Ranking eight arrangements of BeLiHe⁷⁺ at R = 0.8 bohr

Two electrons move in the continuum around fixed charges Z = 4, 3 and 2. In atomic units Ĥ is the sum of h = −∇²/2 − ΣZ/r for each electron and the Coulomb energies among the electrons and among the centres. With R = 0.8, the shapes are:
(a) Be, Li and He lie on a line in that order, with spacings R and 2R (C∞v)
(b) Li and He are each a distance R from Be, at an angle of 90° (Cs)
(c) Be and Li are each a distance R from He, at an angle of 90° (Cs)
(d) Be and He are each a distance R from Li, at an angle of 90° (Cs)
(e) Li and He are each a distance R from Be, at an angle of 120° (Cs)
(f) Be and Li are each a distance R from He, at an angle of 120° (Cs)
(g) Be and He are each a distance R from Li, at an angle of 120° (Cs)
(h) Be, Li and He form an equilateral triangle of side R (Cs)
How are their lowest singlets and triplets ordered?

Bounds are rounded outwards (lower ones down, upper ones up). Widths come from the printed bounds.

Each shape's own Coulomb energy, and certified bounds on its lowest one-electron levels, are:

shape | centres' energy | lower bounds on the levels of h
(a) | 12/0.8 + 6/1.6 + 8/2.4 ≈ 22.083 | 1σ −12.993, 2σ −9.413, 1π −5.804
(b) | 8/0.8 + 12/0.8 + 6/1.1314 ≈ 30.303 | 1a′ −14.582, 2a′ −10.137, 3a′ −8.387
(c) | 6/0.8 + 8/0.8 + 12/1.131 ≈ 28.11 | 1a′ −13.514, 2a′ −10.569, 3a′ −7.852
(d) | 6/0.8 + 12/0.8 + 8/1.1314 ≈ 29.571 | 1a′ −14.096, 2a′ −10.707, 3a′ −7.907
(e) | 8/0.8 + 12/0.8 + 6/1.3856 ≈ 29.330 | 1a′ −14.470, 2a′ −9.985, 3a′ −7.933
(f) | 6/0.8 + 8/0.8 + 12/1.386 ≈ 26.16 | 1a′ −12.961, 2a′ −10.310, 3a′ −7.475
(g) | 6/0.8 + 12/0.8 + 8/1.3856 ≈ 28.274 | 1a′ −13.776, 2a′ −10.672, 3a′ −7.348
(h) | 6/0.8 + 8/0.8 + 12/0.8 = 32.5 | 1a′ −14.820, 2a′ −10.748, 3a′ −8.554

The electrons' repulsion is positive, so filling those levels gives a lower bound, called bare. Bazley's bound restores part of the repulsion, by the Cauchy–Schwarz inequality 1/r₁₂ ≥ (Q r₁₂ Q)⁻¹ on a set Q of orbital pairs. Correlated Gaussians give the upper bound. If that lies below Bazley's bound ρ on the next level of the same symmetry (or a later one, if several are treated together), their residual, weighted by the inverse kinetic energy, gives a third lower bound (Temple and Lehmann). The lowest singlet has no node and so is totally symmetric, while for other spins the lower bounds are taken over every symmetry and Gaussians are tried in the likeliest. The leading configurations' weights are uncertified. Energies below include the centres' own, unrounded. Each enclosure's width is divided by the difference between the table's highest and lowest upper bounds, and braces group overlapping enclosures.

singlet | lowest found | bare | Bazley | best enclosure | width
(a) | ¹Σ⁺ (1σ)² 97% | −3.903 | −1.961 | [−1.8167450, −1.8166993] | 0.00067%
(b) | ¹A′ (1a′)² 98% | 1.139 | 3.165 | [3.330688, 3.330885] | 0.0029%
(c) | ¹A′ (1a′)² 94% | 1.078 | 2.969 | [3.109247, 3.109596] | 0.0052%
(d) | ¹A′ (1a′)² 97% | 1.379 | 3.253 | [3.398429, 3.398695] | 0.0039%
(e) | ¹A′ (1a′)² 98% | 0.390 | 2.466 | [2.639473, 2.639619] | 0.0022%
(f) | ¹A′ (1a′)² 93% | 0.238 | 2.144 | [2.298318, 2.298688] | 0.0055%
(g) | ¹A′ (1a′)² 96% | 0.721 | 2.578 | [2.723339, 2.723562] | 0.0033%
(h) | ¹A′ (1a′)² 97% | 2.860 | 4.810 | [4.959568, 4.959797] | 0.0034%

So (a) < (f) < (e) < (g) < (c) < (b) < (d) < (h), with (a) the lowest of these by at least 4.1150173. Of 28 comparisons with the upper bounds, the bare bounds settle 10, Bazley's 26 and the best 28. Without the centres' energy the order is (h) < (b) < (e) < (d) < (g) < (c) < (a) < (f).

triplet | lowest found | bare | Bazley | best enclosure | width
(a) | ³Σ⁺ 1σ 2σ over 99% | −0.323 | 0.813 | [0.8402912, 0.8403811] | 0.0012%
(b) | ³A′ 1a′ 2a′ over 99% | 5.584 | 6.753 | [6.776603, 6.777231] | 0.0086%
(c) | ³A′ 1a′ 2a′ over 99% | 4.023 | 5.017 | [5.041642, 5.041961] | 0.0044%
(d) | ³A′ 1a′ 2a′ over 99% | 4.768 | 5.910 | [5.946897, 5.947267] | 0.0051%
(e) | ³A′ 1a′ 2a′ over 99% | 4.875 | 6.029 | [6.059431, 6.059953] | 0.0071%
(f) | ³A′ 1a′ 2a′ over 99% | 2.889 | 3.779 | [3.818462, 3.818730] | 0.0037%
(g) | ³A′ 1a′ 2a′ over 99% | 3.825 | 4.936 | [4.990685, 4.990950] | 0.0036%
(h) | ³A′ 1a′ 2a′ over 99% | 6.932 | 8.126 | [8.163781, 8.164359] | 0.0079%

So (a) < (f) < (g) < (c) < (d) < (e) < (b) < (h), with (a) the lowest of these by at least 2.9780809. Of 28 comparisons with the upper bounds, the bare bounds settle 20, Bazley's 28 and the best 28. Without the centres' energy the order is (h) < (d) < (b) < (g) < (e) < (c) < (f) < (a).